Raising a lower bound a few operators at a time: 6 electrons in 5 orbitals of the cation O[C+]=S, in a state of higher spin

The cation CHOS⁺ (SMILES O[C+]=S). It lies in the xy plane. Bond lengths in Å: O–C 1.22; C–S 1.51. We keep 6 electrons in 5 localized RHF/6-31G orbitals, and freeze the other 24. Filled in the mean field: 1 = s(S), 2 = π(C–S), 3 = πz(C–S). Empty: 4 = π*(C–S), 5 = πz*(O–C–S).

Let a_p and b_p remove an up and a down electron from orbital p, and E_pq = a_p†a_q + b_p†b_q. Then H = Σ h_pq E_pq + ½ Σ (pq|rs) (E_pq E_rs − δ_qr E_ps) is defined by these rounded integrals, with h_pq = h_qp and (pq|rs) = (qp|rs) = (rs|pq). Any others are set to zero. That can drop small repulsion integrals, apart from their mean field, which we add to h. With that and the rounding, this H is only a model of the active space. Energies are in millihartree.
h11 = −3095, h22 = −2683, h33 = −2706, h44 = −2227, h55 = −2167, h12 = −8, h14 = −2, h24 = 192, h35 = −180
(11|11) = 573, (11|22) = 400, (11|33) = 418, (11|44) = 343, (11|55) = 323, (22|22) = 428, (22|33) = 392, (22|44) = 411, (22|55) = 377, (33|33) = 433, (33|44) = 373, (33|55) = 392, (44|44) = 460, (44|55) = 429, (55|55) = 474
(12|12) = 57, (13|13) = 64, (14|14) = 43, (15|15) = 35, (23|23) = 19, (24|24) = 120, (25|25) = 11, (34|34) = 11, (35|35) = 106, (45|45) = 18
(11|24) = −107, (11|35) = 103, (22|12) = 2, (22|24) = −3, (33|24) = −14, (33|35) = 22, (44|24) = 69, (44|35) = −55, (55|24) = 74, (55|35) = −78
(12|14) = −47, (12|24) = −2, (13|15) = 46, (23|25) = 2, (23|34) = −4, (23|45) = −14, (24|35) = −90, (25|34) = −11, (25|45) = 6, (34|45) = −4

Here we take a higher spin than the mean field has, and keep the same orbitals and geometry.

E₀ is the lowest energy of this finite-basis H for N↑ = 4 up and N↓ = 2 down electrons. Write u_p = a_p†a_p and d_p = b_p†b_p for the occupations. ⟨H⟩ is linear in the moments, the expectation values of normal-ordered products, which make up the reduced density matrices (RDMs). As H is real, we can take the state to be real, so that a product and its adjoint have the same moment. Minimizing ⟨H⟩ over all values of the moments that meet a chosen set of necessary conditions is a semidefinite program, and gives a lower bound (the variational 2-RDM method, or bootstrap).

The N-representability conditions that we impose are:
- Sum rules: ⟨(N↑ − 4)X⟩ = ⟨(N↓ − 2)X⟩ = 0, where X is 1, a_p†a_q or b_p†b_q.
- Box bounds: a product of occupations has a moment between 0 and 1, and any other moment is within ±0.5.
- ⟨A†A⟩ ≥ 0 for each single operator A that is a product of one or two creators or annihilators.
- The square O†O has ⟨O†O⟩ ≥ 0 for every real combination O of the operators in a chosen basis, so that their moment matrix ⟨A†B⟩ is positive semidefinite. It has a block for each way of changing N↑ and N↓: a†a (with b†b and 1), a†b, b†a, aa, ba, bb, a†a†, a†b†, b†b†, a, b, a† and b†. Complete blocks give the P (pair), Q (hole pair) and G (particle–hole) conditions.

This H is small enough to diagonalize, so we do that first. To make a trial state, we take the main kets of the exact lowest state, and optimize and round their amplitudes. This trial state, which we don't normalize, gives an upper bound. In its kets, pq creates the singlet pair a_p†b_q† + a_q†b_p†, pp creates a_p†b_p†, and a lone p creates a_p†.
ψ = 200|11 33 2 4⟩ − 163|11 22 3 5⟩ − 21|11 55 2 4⟩ + 19|11 44 3 5⟩ + 18|11 24 3 5⟩ + 12|11 35 2 4⟩ − 3|22 33 1 4⟩ − 3|33 55 2 4⟩ + 2|22 44 3 5⟩
Its energy is U ≈ −10815.051, and its correlation energy, counted from the determinant of its most occupied natural orbitals, is 22. The orbitals hold 2.00, 1.38, 1.58, 0.62 and 0.42 electrons. By the gap we mean U minus the lower bound, and by a gain or loss a rise or fall of the lower bound. We also solve with complete blocks beforehand, and use that bound and E₀ to judge our progress and decide when to stop.

We start with the operators that come nearest to annihilating ψ, those whose ⟨A†A⟩ in ψ is under 0.3 times its average over all states with this number and spin:
Block a†a: a1†a2, a1†a3, a1†a4, a1†a5, a2†a1, a2†a3, a2†a4, a2†a5, a3†a1, a3†a2, a3†a4, a3†a5, b1†b2, b1†b3, b1†b4, b1†b5, b2†b4, b2†b5, b3†b4, b3†b5, d4, b4†b5, b5†b4, d5
Block a†b: all but a4†b1, a4†b2, a5†b1 and a5†b3
Block b†a: b1†a1, b1†a2, b1†a3, b1†a4, b1†a5, b2†a5, b3†a4
Block aa: a5a4
Block ba: b4a1, b5a1, b4a2, b5a2, b4a3, b5a3, b2a4, b4a4, b5a4, b3a5, b4a5, b5a5
Block bb: all but b2b1 and b3b1
Block a†b†: all but a4†b3†, a4†b4†, a4†b5†, a5†b2†, a5†b4† and a5†b5†
Block b†b†: b1†b2†, b1†b3†, b1†b4†, b1†b5†, b2†b3†
Block b: b4, b5
Block a†: a1†, a2†, a3†
Block b†: b1†
The bound is then −11494.

At each step we look for single operators or small groups that would rule out the current minimizer, and shortlist them, mainly by cheap estimates that use ψ. We try each candidate by solving again, and keep the one that raises the bound most per operator. Those that we show or work through are picked afterwards: the winner, and a sample that favours large gains and violations. Choices are made before rounding, and ties or very near ties are broken arbitrarily. Gains, losses and computed bounds follow from the rounded gaps, so a very small gain or loss shows as zero. Moments, matrix entries, weights and other diagnostics are each rounded from unrounded values, so they can disagree in the last digits, or show as zero when small. Numbers are computed in floating point unless they are called proved. Proved bounds are rounded outwards, and the windows between them come from the printed numbers, as do percentages. By the minimizer we mean the optimal moments, taken near their analytic centre if they aren't unique.

The dual solution is a certificate: it writes ⟨H⟩ as the bound plus nonnegative terms, such as weighted squares. A term's slack is its value in ψ, so the slacks add up to the gap and show where the bound, or ψ, falls short. In a tight certificate, an operator's square can therefore have a large weight only if the operator nearly annihilates ψ. A certificate's split into squares isn't unique, so squares that we quote in different places can come from different splits. In tables, O combines the new operators, and perhaps some already in the basis, so that its square has a negative average at the minimizer.

Step 1. The gap is 679. We try 31 candidates, and show 8.
Terms with most slack, taking at most one from each block: 240(0.5 + ⟨a2†b2†b4a4⟩) has 109; 212(0.5 + ⟨a3†b3†b5a5⟩) has 93.
The off-diagonal moments that lower the minimizer's energy most, relative to ψ, are ⟨a2†a4⟩ = −0.5 (−0.04 in ψ; coefficient 384 in ⟨H⟩, counting every term with this moment), ⟨b2†b4⟩ = −0.5 (−0.04 in ψ; coefficient 384 in ⟨H⟩), ⟨a3†a5⟩ = 0.5 (0.03 in ψ; coefficient −360 in ⟨H⟩) and ⟨b3†b5⟩ = 0.5 (0.03 in ψ; coefficient −360 in ⟨H⟩).
add | O | ⟨O†O⟩ | in ψ | gain
a4†a2 | a3†a5 − a4†a2 | −1.0 | 0.40 | 176
a4†a3 | a2†a3 − a4†a3 | −1.0 | 0.33 | 133
a5†a3 | a2†a4 − 0.4 a5†a3 | −0.24 | 0.10 | 152
a4†b2 | a2†b2 − a4†b2 | −1.0 | 0.31 | 290
a5†b3 | a2†b2 − a2†b4 − 0.7 a5†b3 | −0.91 | 0.28 | 209
a3a2 | a5a4 − 0.4 a3a2 | −0.24 | 0.18 | 55
b2a2 | b2a2 + b4a2 | −1.0 | 0.31 | 148
a4†b4† | a1†b1† + a4†b4† | −1.0 | 0.38 | 203
We keep a4†b2, which moves an electron from π(C–S) to π*(C–S) and flips its spin. To see why a2†b4 and a4†b2 go together, note that a2†b4|11 44 3 5⟩ = −a4†b2|11 22 3 5⟩. These kets have amplitudes 19 and −163 in ψ, so they cancel in a2†b4 − 0.12 a4†b2. Its square averages to 0.000005 in ψ, against 0.0053 for a2†b4 alone. The new certificate has a4†b2 in the square of a2†b4 − 0.68 a4†b4 + 0.67 a2†b2 − 0.28 a4†b2 + …, with weight 432, and its cross terms with a4†b2 supply all of the coefficient 240 of ⟨a2†b2†b4a4⟩ in ⟨H⟩.

Step 2. The gap is 389. We try 29 candidates, and show 9.
Off the diagonal, the energy is lowered most by ⟨b3†b5⟩ = 0.5 (0.03 in ψ; coefficient −360 in ⟨H⟩), ⟨a3†a5⟩ = 0.50 (0.03 in ψ; coefficient −360 in ⟨H⟩), ⟨a3†b3†b5a5⟩ = −0.5 (−0.06 in ψ; coefficient 212 in ⟨H⟩) and ⟨a2†a3†a5a4⟩ = 0.5 (0.00 in ψ; coefficient −158 in ⟨H⟩).
The minimizer has ⟨a3†b3†b5a5⟩ = −0.5 (−0.06 in ψ; coefficient 212 in ⟨H⟩), ⟨u3u5⟩ = 1.00 (0.40 in ψ), ⟨u3⟩ = 1.00, ⟨d5⟩ = 0.00 and ⟨d3d5⟩ = 0. For O = a5†a3 + b3†b5,
⟨O†O⟩ = [⟨u3⟩ − ⟨u3u5⟩] + [⟨d5⟩ − ⟨d3d5⟩] + 2⟨a3†b3†b5a5⟩ = 0.00 + 0.00 − 1.00 = −1.00, against 0.47 in ψ.
Adding a5†a3 would constrain ⟨a3†b3†b5a5⟩ and ⟨a2†a3†a5a4⟩, whose box-bound terms have slack 93 + 79 = 172. It gains 162.
Other candidates:
add | O | ⟨O†O⟩ | in ψ | gain
u4 | u4 − b1†b2 | −1.0 | 0.59 | 104
a5†a1 | a5†a1 + b1†b5 | −1.0 | 0.57 | 75
a5†a2 | a3†a2 + a5†a2 | −1.0 | 0.53 | 109
d3 | b1†b4 − d3 | −1.0 | 0.59 | 107
b5†b3 | b5†b3 − d5 | −1.0 | 0.53 | 116
a5†b3 | a5†b3 + 0.7 a2†b4 + 0.7 a4†b4 | −1.4 | 0.58 | 220
b3a3 | b3a3 + b5a5 | −1.0 | 0.47 | 141
a5†b5† | a1†b1† + a5†b5† | −1.0 | 0.57 | 138
We keep a5†b3, which moves an electron from πz(C–S) to πz*(O–C–S) and flips its spin. The new certificate has a5†b3 in the square of a3†b5 + 0.5 a5†b5 − 0.48 a3†b3 − 0.32 a5†b3 + …, with weight 328, and its cross terms with a5†b3 supply all of the coefficient 212 of ⟨a3†b3†b5a5⟩ in ⟨H⟩.

Step 3. The gap is 169.2. We try 29 candidates, and show 10.
Terms with most slack: 158(0.5 − ⟨a2†a3†a5a4⟩) has 79; 86(0.5 + ⟨a1†b1†b4a4⟩) has 43; 70(0.5 + ⟨a1†b1†b5a5⟩) has 34.
(a) The minimizer has ⟨d3b1†b2⟩ = 0.5 (0.01 in ψ; coefficient 0 in ⟨H⟩), ⟨d3⟩ = 0.58, ⟨d1d3⟩ = 0.58 and ⟨d2d3⟩ = 0.00. For O = b1†b3 + 0.6 b2†b3,
⟨O†O⟩ = [⟨d3⟩ − ⟨d1d3⟩] + 0.36[⟨d3⟩ − ⟨d2d3⟩] − 1.2⟨d3b1†b2⟩ = 0.00 + 0.21 − 0.60 = −0.39, against 0.20 in ψ.
Adding b2†b3 would constrain ⟨d3b1†b2⟩, whose box-bound term has slack 2. It gains 6.4.
(b) The minimizer has ⟨a2†a3†a5a4⟩ = 0.5 (0.00 in ψ; coefficient −158 in ⟨H⟩), ⟨u3⟩ = 0.98, ⟨u5⟩ = 0.42, ⟨u2u5⟩ = 0.41 and ⟨u3u4⟩ = 0.59. For O = a2†a5 + 0.7 a4†a3,
⟨O†O⟩ = [⟨u5⟩ − ⟨u2u5⟩] + 0.49[⟨u3⟩ − ⟨u3u4⟩] − 1.4⟨a2†a3†a5a4⟩ = 0.01 + 0.19 − 0.70 = −0.50, against 0.20 in ψ.
Adding a4†a3 would constrain ⟨a2†a3†a5a4⟩, whose box-bound term has slack 79. It gains 63.6.
(c) The minimizer has ⟨a1†b1†b4a4⟩ = −0.5 (0.00 in ψ; coefficient 86 in ⟨H⟩), ⟨u1⟩ = 1.00, ⟨u4⟩ = 0.61, ⟨d1⟩ = 1.00, ⟨d4⟩ = 0.01, ⟨u1d1⟩ = 1.00 and ⟨u4d4⟩ = 0.01. For O = a1†b1† + 0.7 a4†b4†,
⟨O†O⟩ = [1 − ⟨u1⟩ − ⟨d1⟩ + ⟨u1d1⟩] + 0.49[1 − ⟨u4⟩ − ⟨d4⟩ + ⟨u4d4⟩] + 1.4⟨a1†b1†b4a4⟩ = 0.00 + 0.19 − 0.70 = −0.51, against 0.18 in ψ.
Adding a4†b4† would constrain ⟨a1†b1†b4a4⟩, whose box-bound term has slack 43. It gains 42.9.
Gains from other candidates: a5†a3 → 61.3; d3 → 8.2; a5†b1 → 39.7; b2†a1 → 5.9; b2†a4, b3†a5 and b4†a1 → 40.8; b1a1 → 66.2; a2†a3† and a4†a5† → 79.0.
We keep b1a1, which takes a pair from s(S).

Step 4. The gap is 103.0. We try 29 candidates, and show 13.
(a) The minimizer has ⟨a2†a3†a5a4⟩ = 0.5 (0.00 in ψ; coefficient −158 in ⟨H⟩), ⟨u2⟩ = 0.98, ⟨u5⟩ = 0.44, ⟨u2u4⟩ = 0.58 and ⟨u3u5⟩ = 0.42. For O = a3†a5 − 0.7 a4†a2,
⟨O†O⟩ = [⟨u5⟩ − ⟨u3u5⟩] + 0.49[⟨u2⟩ − ⟨u2u4⟩] − 1.4⟨a2†a3†a5a4⟩ = 0.02 + 0.20 − 0.70 = −0.48, against 0.20 in ψ.
Adding a4†a2 would constrain ⟨a2†a3†a5a4⟩, whose box-bound term has slack 79. It gains 63.3.
(b) The minimizer has ⟨u3⟩ = 0.98, ⟨u4⟩ = 0.60, ⟨u2u3⟩ = 0.96 and ⟨u4u5⟩ = 0.05. For O = a2†a3† − a4†a5†,
⟨O†O⟩ = [1 − ⟨u2⟩ − ⟨u3⟩ + ⟨u2u3⟩] + [1 − ⟨u4⟩ − ⟨u5⟩ + ⟨u4u5⟩] − 2⟨a2†a3†a5a4⟩ = 0.00 + 0.01 − 1.00 = −0.99, against 0 in ψ.
Adding a2†a3† and a4†a5† would constrain ⟨a2†a3†a5a4⟩, whose box-bound term has slack 79. They gain 78.9.
Gains from other candidates: the constant → 6.6; a4†a3 → 63.3; a5†a2 → 61.8; d2 → 2.6; b2†b3 → 6.1; d3 → 8.1; a3a2 → 29.3; b2b1 → 1.9; b3b1 → 7.7; a2†a5† and a3†a4† → 2.8; a5†b2† → 5.9.
We keep a4†a2, which moves an electron from π(C–S) to π*(C–S).

If a square averages to −v at the minimizer, forcing it up to zero should raise the bound by about kv²/2, where k is its stiffness. A new operator often gains more than that, since it allows other squares too. One extra solve gives the stiffness of every square: 1/k = gᵀ(∇²Φ)⁻¹g, where g is the gradient of that average with respect to the independent moments, and Φ = −μ Σ log det is the interior-point solver's barrier, summed over the blocks and scalar inequalities, at the central path's point with μ = gap/200. These estimates can be a poor guide, so we leave them out at steps where box bounds account for much of the gap, and out of a step's table, or its set of worked examples, if that has an estimate far above the gap.

Step 5. The gap is 39.7. We try 30 candidates, and show 13.
Slack in each block or other part of the certificate, leaving out any that rounds to zero: box bounds 7.9, a†a 14.5, a†b 7.5, ba 9.0, a†b† 0.8.
Terms with most slack: the square of a3†a5 − 0.41 b2†b4 − 0.39 a4†a2 − 0.37 a2†a4 + … with weight 203 has 12; the square of b4a4 + 0.81 b5a5 + 0.36 b5a3 − 0.33 b4a2 + … with weight 214 has 9.
(a) The minimizer has ⟨u4b1†b2⟩ = 0.5 (0.01 in ψ; coefficient 0 in ⟨H⟩), ⟨u4⟩ = 0.45, ⟨d2⟩ = 0.56 and ⟨d1d2⟩ = 0.56. For O = b1†b2 − 0.6 u4,
⟨O†O⟩ = [⟨d2⟩ − ⟨d1d2⟩] + 0.36⟨u4⟩ − 1.2⟨u4b1†b2⟩ = 0.00 + 0.16 − 0.60 = −0.44, against 0.21 in ψ.
Adding u4 would give the enlarged matrix the lowest eigenvalue −0.36, whose eigenvector's square has stiffness 170, which suggests a gain of 11. It gains 8.2.
(b) The minimizer has ⟨u4d1⟩ = 0.44 and ⟨u4d2⟩ = 0.03. For O = b1†a4 + 0.7 b2†a4,
⟨O†O⟩ = [⟨u4⟩ − ⟨u4d1⟩] + 0.49[⟨u4⟩ − ⟨u4d2⟩] − 1.4⟨u4b1†b2⟩ = 0.01 + 0.21 − 0.70 = −0.48, against 0.28 in ψ.
Adding b2†a4 would give eigenvalue −0.33 and stiffness 150, so we expect 8.2. It gains 5.8.
(c) The minimizer has ⟨d3b1†b2⟩ = 0.5 (0.01 in ψ; coefficient 0 in ⟨H⟩) and ⟨d3⟩ = 0.40. For O = b1†b2 − 0.7 d3,
⟨O†O⟩ = [⟨d2⟩ − ⟨d1d2⟩] + 0.49⟨d3⟩ − 1.4⟨d3b1†b2⟩ = 0.00 + 0.20 − 0.70 = −0.50, against 0.28 in ψ.
Adding d3 would give eigenvalue −0.55 and stiffness 77, so we expect 12. It gains 9.1.
Gains from other candidates: the constant → 8.8; u2 → 8.1; a5†a2 → 7.1; d1 → 8.8; b2†b3 → 6.7; b3b1 → 7.8; a2†a3† and a4†a5† → 15.7; a5†b2† → 6.0; b2†b4† → 7.8; b2† → 5.8.
We keep d3, which counts the down electrons in πz(C–S). The new certificate has d3 in the square of a3†a5 + 0.58 b1†b2 − 0.37 a4†a2 − 0.08 d3 + …, with weight 123.

Step 6. The gap is 30.6. We try 30 candidates, and show 6.
Off the diagonal, the energy is lowered most by ⟨a2†a3†a5a4⟩ = 0.19 (0.00 in ψ; coefficient −158 in ⟨H⟩), ⟨a2†a4⟩ = −0.08 (−0.04 in ψ; coefficient 384 in ⟨H⟩), ⟨u5a2†a4⟩ = −0.16 (−0.04 in ψ; coefficient 136 in ⟨H⟩) and ⟨b2†b4⟩ = −0.064 (−0.038 in ψ; coefficient 384 in ⟨H⟩).
The minimizer has ⟨a1†b1†b5a5⟩ = −0.136 (−0.01 in ψ; coefficient 70 in ⟨H⟩), ⟨u3d3⟩ = 0.31 (0.59 in ψ), ⟨a3†b3†b5a5⟩ = −0.088 (−0.061 in ψ; coefficient 212 in ⟨H⟩), ⟨u1d1⟩ = 1.00, ⟨u5d5⟩ = 0.030 and ⟨a1†b1†b3a3⟩ = 0.00. For O = b5a5 + 0.3 b3a3 + 0.1 b1a1,
⟨O†O⟩ = ⟨u5d5⟩ + 0.09⟨u3d3⟩ + 0.01⟨u1d1⟩ + 0.6⟨a3†b3†b5a5⟩ + 0.2⟨a1†b1†b5a5⟩ + 0.06⟨a1†b1†b3a3⟩ = 0.0300 + 0.0279 + 0.0100 − 0.0528 − 0.0272 + 0.0000 = −0.0121, against 0.031 in ψ.
Adding b3a3 would give eigenvalue −0.017 and stiffness 10000, so we expect 1.4. It gains 2.3.
Other candidates:
add | lowest eigenvector of the enlarged matrix | eigenvalue −v | eigenvector's square in ψ | k | kv²/2 | gain
a5†a3 | 0.8 a2†a4 − 0.5 a5†a3 − 0.3 b3†b5 − 0.1 a3†a5 + … | −0.091 | 0.11 | 780 | 3.2 | 6.9
a2†a3†, a4†a5† | 0.7 a2†a3† − 0.7 a4†a5† | −0.19 | 0 | 820 | 15 | 14.7
a2†a5†, a3†a4† | 0.7 a2†a5† + 0.7 a3†a4† | −0.011 | 0 | 8200 | 0.5 | 1.3
a2†a5†, a4†a5† | 0.7 a2†a5† + 0.7 a4†a5† | −0.073 | 0 | 1200 | 3.2 | 6.9
a5†b5† | 0.8 a1†b1† + 0.4 a5†b5† + 0.4 a3†b3† + 0.1 a3†b5† + … | −0.064 | 0.064 | 850 | 1.7 | 3.0
We keep a2†a3† and a4†a5†. The new certificate has a2†a3† in the square of a2†a3† − 0.29 a4†a5†, with weight 273, and its cross terms with a2†a3† supply all of the coefficient −158 of ⟨a2†a3†a5a4⟩ in ⟨H⟩.

Step 7. The gap is 15.91. We try 26 candidates, and show 7.
Slack by part: a†a 3.6, a†b 2.4, ba 9.1, a†b† 0.8.
Terms with most slack: the square of b4a4 + 0.81 b5a5 − 0.43 b4a2 + 0.4 b5a3 + … with weight 204 has 9.1; the square of a3†b5 − 0.66 a2†b4 − 0.43 a2†b2 − 0.29 a3†b3 + … with weight 294 has 2.3.
(a) The minimizer has ⟨a1†b1†b4a4⟩ = −0.122 (0.00 in ψ; coefficient 86 in ⟨H⟩), ⟨u1⟩ = 0.998, ⟨u4⟩ = 0.60, ⟨d1⟩ = 0.998, ⟨d4⟩ = 0.02, ⟨u1d1⟩ = 0.998 and ⟨u4d4⟩ = 0.02. For O = a1†b1† + 0.3 a4†b4†,
⟨O†O⟩ = [1 − ⟨u1⟩ − ⟨d1⟩ + ⟨u1d1⟩] + 0.09[1 − ⟨u4⟩ − ⟨d4⟩ + ⟨u4d4⟩] + 0.6⟨a1†b1†b4a4⟩ = 0.002 + 0.036 − 0.073 = −0.035, against 0.032 in ψ.
Adding a4†b4† would give eigenvalue −0.049 and stiffness 1500, so we expect 1.8. It gains 3.86.
(b) The minimizer has ⟨a2†a4⟩ = −0.057 (−0.038 in ψ; coefficient 384 in ⟨H⟩), ⟨u2u3⟩ = 0.958 (0.981 in ψ), ⟨u3u4⟩ = 0.584 (0.598 in ψ), ⟨u2⟩ = 0.978, ⟨u3⟩ = 0.980, ⟨u4⟩ = 0.604 and ⟨u3a2†a4⟩ = −0.040. For O = a2†a3† + a3†a4†,
⟨O†O⟩ = [1 − ⟨u2⟩ − ⟨u3⟩ + ⟨u2u3⟩] + [1 − ⟨u3⟩ − ⟨u4⟩ + ⟨u3u4⟩] + 2[⟨a2†a4⟩ − ⟨u3a2†a4⟩] = 0.000 + 0.000 − 0.034 = −0.034, against 0 in ψ.
Adding a3†a4† would give eigenvalue −0.022 and stiffness 4400, so we expect 1.1. It gains 3.33.
Gains from other candidates: a4†a1 → 2.56; b4†b2 → 0.75; a4†b1 → 3.35; a5†b1 → 2.18; a2†a5† → 3.37.
We keep a4†b4†, which puts a pair into π*(C–S).

Step 8. The gap is 12.05. We try 28 candidates, and show 9.
The minimizer has ⟨a1†b1†b5a5⟩ = −0.166 (−0.01 in ψ; coefficient 70 in ⟨H⟩), ⟨a3†b3†b5a5⟩ = −0.125 (−0.06 in ψ; coefficient 212 in ⟨H⟩), ⟨u1d1⟩ = 1.00, ⟨u3d3⟩ = 0.61, ⟨u5d5⟩ = 0.028 and ⟨a1†b1†b3a3⟩ = 0.00. For O = b5a5 + 0.2 b1a1 + 0.2 b3a3,
⟨O†O⟩ = ⟨u5d5⟩ + 0.04⟨u1d1⟩ + 0.04⟨u3d3⟩ + 0.4⟨a1†b1†b5a5⟩ + 0.4⟨a3†b3†b5a5⟩ + 0.08⟨a1†b1†b3a3⟩ = 0.028 + 0.040 + 0.024 − 0.066 − 0.050 + 0.000 = −0.024, against 0.042 in ψ.
Adding b3a3 would give eigenvalue −0.024 and stiffness 19000, so we expect 5.5. It gains 4.89.
Other candidates:
add | eigenvector | −v | in ψ | k | kv²/2 | gain
a5†a1 | b1†b5 + 0.3 a5†a1 + 0.09 a3†a1 + … | −0.043 | 0.032 | 4300 | 4.0 | 5.22
a5†a4 | 0.7 a3†a2 + 0.6 a3†a4 + 0.3 b3†b4 + 0.08 a5†a4 + … | −0.0028 | 0.0062 | 51000 | 0.20 | 0.36
u5 | 0.8 a2†a4 − 0.4 a3†a5 + 0.3 b2†b4 + 0.2 u5 + … | −0.010 | 0.0056 | 11000 | 0.55 | 1.94
d2 | 0.8 a2†a4 − 0.4 a3†a5 + 0.3 b1†b4 + 0.1 d2 + … | −0.0037 | 0.0032 | 14000 | 0.10 | 0.43
b4†b3 | 0.7 a2†a3 − 0.5 a2†a5 − 0.3 b4†b5 + 0.06 b4†b3 + … | −0.0015 | 0.0042 | 56000 | 0.06 | 0.17
a5†b1 | 0.9 a1†b5 − 0.3 a5†b1 + 0.2 a5†b2 − 0.1 a3†b1 + … | −0.044 | 0.032 | 4600 | 4.5 | 7.27
a2†a5† | 0.7 a2†a5† + 0.7 a4†a5† + 0.2 a2†a3† | −0.029 | 0 | 3800 | 1.6 | 3.88
a5†b5† | 0.8 a1†b1† + 0.5 a3†b3† + 0.3 a5†b5† + 0.09 a3†b5† + … | −0.061 | 0.032 | 3100 | 5.8 | 7.95
We keep a5†b5†, which puts a pair into πz*(O–C–S). The new certificate has a5†b5† in the square of a1†b1† + 0.45 a3†b3† + 0.32 a3†b5† + 0.13 a5†b5† + …, with weight 271, and its cross terms with a5†b5† supply all of the coefficient 70 of ⟨a1†b1†b5a5⟩ in ⟨H⟩.

Step 9. The gap is 4.10. We try 30 candidates, and show 10.
Slack by part: a†a 3.06, a†b 0.47, bb 0.02, a†b† 0.55.
Terms with most slack: the square of a3†a2 + 0.75 a3†a4 − 0.34 b5†b4 − 0.19 a2†a3 + … with weight 103 has 1.4; the square of a1†b1† − 0.23 a2†b4† + 0.21 a3†b3† + 0.19 a3†b5† + … with weight 443 has 0.5; the square of a3†b5 − 0.5 a2†b4 + 0.3 a5†b5 − 0.25 a3†b3 + … with weight 456 has 0.33.
Off the diagonal, the energy is lowered most by ⟨a3†b3†b5a5⟩ = −0.075 (−0.061 in ψ; coefficient 212 in ⟨H⟩), ⟨u5a2†a4⟩ = −0.058 (−0.038 in ψ; coefficient 136 in ⟨H⟩) and ⟨a2†a4⟩ = −0.044 (−0.038 in ψ; coefficient 384 in ⟨H⟩).
add | eigenvector | −v | in ψ | k | kv²/2 | gain
u4 | 0.5 a3†a5 + 0.4 d5 − 0.4 u4 + 0.4 d3 + … | −0.0045 | 0.0020 | 2100 | 0.02 | 0.70
a5†a2 | 0.7 a3†a2 + 0.6 a3†a4 − 0.2 b5†b4 + 0.05 a5†a2 + … | −0.00070 | 0.0065 | 120000 | 0.03 | 0.06
a5†a4 | 0.7 a3†a2 + 0.7 a3†a4 + 0.3 b3†b4 + 0.09 a5†a4 + … | −0.0035 | 0.0064 | 43000 | 0.26 | 0.42
b4†b2 | 0.7 a2†a4 − 0.5 b2†b4 − 0.5 a3†a5 + 0.09 b4†b2 + … | −0.0021 | 0.0013 | 56000 | 0.12 | 0.42
b5†b2 | 0.7 a3†a4 + 0.6 a3†a2 − 0.3 b5†b4 − 0.1 b5†b2 + … | −0.0074 | 0.0024 | 49000 | 1.3 | 1.15
a5†b1 | 0.7 a5†b2 + 0.7 a1†b5 − 0.3 a1†b3 − 0.06 a5†b1 + … | −0.0020 | 0.00088 | 8700 | 0.02 | 0.31
b2†a1 | b1†a1 − 0.04 b1†a4 + 0.04 b2†a1 + … | −0.00092 | 0.00043 | 41000 | 0.02 | 0.10
a2†a5† | 0.7 a2†a5† + 0.6 a4†a5† + 0.4 a2†a3† | −0.017 | 0 | 12000 | 1.7 | 2.81
a2†a5†, a3†a4† | 0.5 a2†a5† + 0.5 a3†a4† + 0.5 a4†a5† + 0.4 a2†a3† | −0.028 | 0 | 4000 | 1.6 | 3.74
a3†a4† | 0.7 a3†a4† + 0.5 a2†a3† + 0.5 a4†a5† | −0.017 | 0 | 12000 | 1.7 | 2.76
We keep a2†a5†, which puts a pair into π(C–S) and πz*(O–C–S). The new certificate has a2†a5† in the square of a2†a5† + 0.29 a4†a5† + 0.12 a2†a3†, with weight 446, and its cross terms with a2†a5† supply −108 of the coefficient −360 of ⟨a3†a5⟩ in ⟨H⟩.

Step 10. The gap is 1.288. We try 31 candidates, and show 8.
Slack by part: a†a 0.79, a†b 0.22, bb 0.01, a†b† 0.27.
add | eigenvector | −v | in ψ | k | kv²/2 | gain
u1 | 0.7 a2†a4 − 0.5 a3†a5 − 0.4 d4 + 0.08 u1 + … | −0.00029 | 0.0026 | 2700 | <0.001 | 0.050
a4†a5, b2†b3 | 0.7 b1†b3 − 0.5 a4†a5 + 0.4 b2†b3 − 0.1 a2†a5 + … | −0.013 | 0.0012 | 0.10 | <0.001 | 0.232
u5 | 0.6 a2†a4 − 0.5 a3†a5 − 0.4 d4 + 0.1 u5 + … | −0.00077 | 0.0021 | 190000 | 0.056 | 0.196
b2†a1 | b1†a1 − 0.05 b1†a4 + 0.04 b2†a1 + … | −0.00073 | 0.00033 | 150000 | 0.040 | 0.073
b2a2, b1a4 | 0.7 b2a4 + 0.6 b4a4 + 0.2 b2a2 + 0.1 b4a2 + … | −0.00047 | 0.00033 | 1300 | <0.001 | 0.007
b3a3 | 0.9 b5a5 − 0.3 b3a5 − 0.1 b5a3 + 0.1 b3a3 + … | −0.00033 | 0.00020 | 520000 | 0.028 | 0.080
a3†a4† | 0.7 a3†a4† + 0.7 a2†a5† + 0.1 a4†a5† − 0.04 a2†a3† | −0.0063 | 0 | 32000 | 0.64 | 0.933
a4†b3†, a5†b2† | 0.7 a5†b1† − 0.5 a4†b3† + 0.4 a5†b2† − 0.1 a2†b3† + … | −0.014 | 0.0008 | 0.094 | <0.001 | 0.083
We keep a3†a4†, which puts a pair into πz(C–S) and π*(C–S). The new certificate has a3†a4† in the square of a3†a4† + 0.22 a4†a5† + 0.16 a2†a5† − 0.1 a2†a3†, with weight 490, and its cross terms with a3†a4† supply all of the coefficient 152 of ⟨a2†a5†a4a3⟩ in ⟨H⟩.

Step 11. The gap is 0.355. We try 30 candidates, and show 11.
Terms with most slack: the square of a1†b1† + 0.08 a2†b2† + 0.05 a3†b5† + 0.05 a3†b3† + … with weight 857 has 0.11; the square of a1†b5 − 0.37 a1†b3 + 0.14 a3†b4 + 0.11 a5†b4 + … with weight 563 has 0.09; the square of b1†b2 + 0.3 b1†b4 − 0.11 a2†a1 + 0.08 a3†a5 + … with weight 152 has 0.05.
(a) The minimizer has ⟨d2b1†b4⟩ = −0.005 (0.000 in ψ; coefficient 4 in ⟨H⟩). For A = b2†b4, B = b1†b4, C = a4†a2 and D = d2,
⟨A†A⟩ = ⟨d4⟩ − ⟨d2d4⟩ = 0.00977
⟨A†B⟩ = −⟨d4b1†b2⟩ = 0.00000, ⟨B†B⟩ = ⟨d4⟩ − ⟨d1d4⟩ = 0.00026
⟨A†C⟩ = ⟨a2†b2†b4a4⟩ = −0.0457, ⟨B†C⟩ = ⟨a2†b1†b4a4⟩ = −0.0001, ⟨C†C⟩ = ⟨u2⟩ − ⟨u2u4⟩ = 0.393
⟨A†D⟩ = ⟨b2†b4⟩ = −0.0370, ⟨B†D⟩ = ⟨d2b1†b4⟩ = −0.0046, ⟨C†D⟩ = ⟨d2a2†a4⟩ = −0.042, ⟨D†D⟩ = ⟨d2⟩ = 0.394
So O = A + 0.8B + 0.13C + 0.1D has ⟨O†O⟩ = −0.00061, against 0.00016 in ψ.
Adding d2 would give eigenvalue −0.00077 and stiffness 56, so we expect less than 0.001. It gains 0.018.
(b) The minimizer has ⟨b1†b2⟩ = 0.017 (0.009 in ψ; coefficient −16 in ⟨H⟩) and ⟨a1†b1†b5a5⟩ = −0.015 (−0.009 in ψ; coefficient 70 in ⟨H⟩). For A = a5†b2, B = a1†b5 and C = a5†b1,
⟨A†A⟩ = ⟨d2⟩ − ⟨u5d2⟩ = 0.0001
⟨A†B⟩ = −⟨a1†b2†b5a5⟩ = 0.00002, ⟨B†B⟩ = ⟨d5⟩ − ⟨u1d5⟩ = 0.0001
⟨A†C⟩ = ⟨b1†b2⟩ − ⟨u5b1†b2⟩ = 0.017, ⟨B†C⟩ = −⟨a1†b1†b5a5⟩ = 0.015, ⟨C†C⟩ = ⟨d1⟩ − ⟨u5d1⟩ = 0.59
So O = A + 0.8B − 0.05C has ⟨O†O⟩ = −0.0012, against 0.00031 in ψ.
Adding a5†b1 would give eigenvalue −0.00079 and stiffness 3900, so we expect 0.001. It gains 0.147.
Gains from other candidates: u4 → 0.008; u4, u5 and d2 → 0.043; a4†a5 and b2†b3 → 0.041; a4†b1 → 0.097; b2†a1 → 0.051; b3a3 → 0.058; a1†a2† and a2†a4† → 0.010; a1†a3† → 0.001; a1†a5† → 0.005.
We keep a5†b1, which moves an electron from s(S) to πz*(O–C–S) and flips its spin.

With 12 operators added, the bound is −10815.259 and the gap is 0.208. We stop here, because little is left to gain in this way.

To judge what completing one block would gain, we can add up kv²/2 over the negative eigenvectors that it would have at the last minimizer:
block | lowest eigenvalue | Σ kv²/2 | gain
a†a | −0.010 | 0.009 | 0.125
a†b | −0.00026 | <0.001 | 0.100
b†a | −0.0046 | 0.007 | 0.018
aa | 0.014 | 0 | 0.000
ba | −0.00010 | 0.021 | 0.026
bb | −0.00030 | <0.001 | 0.037
a†a† | −0.0040 | 0.024 | 0.013
a†b† | −0.0093 | <0.001 | 0.032
b†b† | −0.00023 | 0.003 | 0.026
Completing every block, which gives all of P, Q and G, would leave a gap of 0.029. Adding the T1 and T2 conditions as well, ⟨O†O + OO†⟩ ≥ 0 for every cubic O, would leave 0.026.

To see which of the first 10 choices still matter, we take each out of the final basis in turn:
operators | gain when added | loss if removed now
a4†b2 | 290 | 114.0
a5†b3 | 220 | 41.9
b1a1 | 66.2 | 0.000
a4†a2 | 63.3 | 0.003
d3 | 9.1 | 2.412
a2†a3†, a4†a5† | 14.7 | 17.33
a4†b4† | 3.86 | 7.79
a5†b5† | 7.95 | 0.651
a2†a5† | 2.81 | 0.897
a3†a4† | 0.933 | 0.849

The sum-of-squares certificate for the conditions that we chose, rounded to rational numbers and verified in exact arithmetic, proves E₀ ≥ −10815.260. These are some of its main squares:
weight | operator | slack
781 | a3†b5 + 0.19 a5†b5 − 0.15 a3†b3 − 0.13 a5†b3 + … | 0.004
731 | a2†b4 + 0.26 a2†b2 − 0.19 a4†b4 − 0.16 a4†b2 + … | 0.0002
363 | a5†b5 − 0.22 a3†b3 − 0.09 a5†b3 − 0.05 a4†b4 + … | 0.001
339 | a4†b4 + 0.14 a4†b2 − 0.14 a2†b2 − 0.03 a3†b3 + … | 0.004
207 | a2†b4† − 0.58 a3†b5† + 0.21 a2†b2† − 0.2 a3†b3† + … | 0.002
59 | a2†b5† − 0.91 a3†b4† − 0.83 a3†b2† − 0.57 a2†b3† + … | 0.0003
Note that a3†b5|11 55 2 4⟩ = −a5†b3|11 33 2 4⟩. These kets have amplitudes −21 and 200 in ψ, so they cancel in a3†b5 − 0.1 a5†b3. Its square averages to 0.000016 in ψ, against 0.0065 for a3†b5 alone.
Note that a5†b5|11 35 2 4⟩ = a5†b3|11 33 2 4⟩. These kets have amplitudes 12 and 200 in ψ, so they cancel in a5†b5 − 0.06 a5†b3. Its square averages to less than 0.000001 in ψ, against 0.0021 for a5†b5 alone.
Note that a4†b4|11 24 3 5⟩ = a4†b2|11 22 3 5⟩. These kets have amplitudes 18 and −163 in ψ, so they cancel in a4†b4 + 0.11 a4†b2. Its square averages to less than 0.000001 in ψ, against 0.0047 for a4†b4 alone.

With the trial state, we have proved −10815.260 ≤ E₀ ≤ −10815.051, a window of 0.209, or 1.0% of ψ's correlation energy. Our earlier diagonalization gave E₀ ≈ −10815.078, so the lower bound is off by 0.182 and the upper by 0.027.